Is there a gap in a weighted Motzkin chain?

Each site of an infinite chain has the states |0⟩, |u⟩, |d⟩, and H = Σhᵢ, where hᵢ acts on 2 consecutive sites as P₁ + P₂ + P₃, with orthogonal projectors on
P₁: 2|0u⟩ − |u0⟩
P₂: 2|d0⟩ − |0d⟩
P₃: |00⟩ − 3|ud⟩
Bound Δ, the infimum of the positive spectrum over all finite defects and domain walls between zero-energy states.

All bounds are rounded outwards (lower ones down, upper ones up).

The moves conserve the count N(u) − N(d). Up to period 3, the repeating patterns on which no term acts are u and d.

Upper bounds. H maps a finite defect in such patterns only to other shapes and positions of it, and any positive level among these is at least Δ (z is the Bloch phase per step, tried at ±1). A search of hundreds of defects for low levels gave these examples:
- …uuu 0 uuu… only hops, in steps of 1. On it 5H = 5 − 2z − 2z⁻¹. At z = 1 this is 1/5.
- …ddd u0u0dd uuu… reaches more than 1000 shapes. Keeping 3, 10, 40, 200, 1000 of them, always adding the narrowest neighbour (widths up to 6, 6, 6, 7, 8), and minimizing ⟨H²⟩/⟨H⟩, which ignores zero modes, gives Δ ≤ 1.12, 0.369, 0.113, 0.0640, 0.0495.

On 3 sites, h₁+h₂ splits the strings on which it acts into connected classes:
000 0ud u0d ud0: [[2,−3,0,−3], [−3,17,−4,0], [0,−4,4,−4], [−3,0,−4,17]]/10, eigenvalues 0, 3/10, 17/10, 2
00u 0u0 u00 uud udu (and 1 more with this spectrum): [[9,−4,0,0,−3], [−4,10,−4,0,0], [0,−4,3,−3,0], [0,0,−3,9,0], [−3,0,0,0,9]]/10, characteristic polynomial x(1250x⁴ − 5000x³ + 7175x² − 4350x + 927), eigenvalues 0, 0.496, 0.921, 1.08, 1.50
0uu u0u uu0 (and 1 more with this spectrum): [[4,−2,0], [−2,5,−2], [0,−2,1]]/5, eigenvalues 0, 3/5, 7/5
0du d0u du0: [[1,−2,0], [−2,8,−2], [0,−2,1]]/5, eigenvalues 0, 1/5, 9/5

Lower bounds. Let εₘ be the least nonzero level of m consecutive terms with open ends. Terms more than 1 apart commute, so their products are ≥ 0, and ‖h‖ ≤ 1. Squaring the block and adding its translates, as Knabe did, then gives Δ ≥ (mεₘ − 1)/(m − 1), which no length below makes positive. A semidefinite program also looks for a γ for which H² − γH splits into positive m-term pieces and positive distant products, so Δ ≥ γ.
m | largest matrix | εₘ ≥ | in the class of | unknowns in the program | γ | seconds
2 | 5 | 1/5 | 0du | 3 | fails (≈ −0.46) | 0.02
3 | 12 | 0.0944 | 00du | 35 | fails (≈ −0.14) | 0.04
4 | 30 | 0.0343 | 0dduu | 300 | fails (≈ −0.081) | 0.1
5 | 76 | 0.0135 | 0000du | 2394 | fails (≈ −0.057) | 5
6 | 196 | 0.00353 | 00000du | – | not run | 0.2

So Δ ≤ 0.0495, and none of these lower bounds is positive.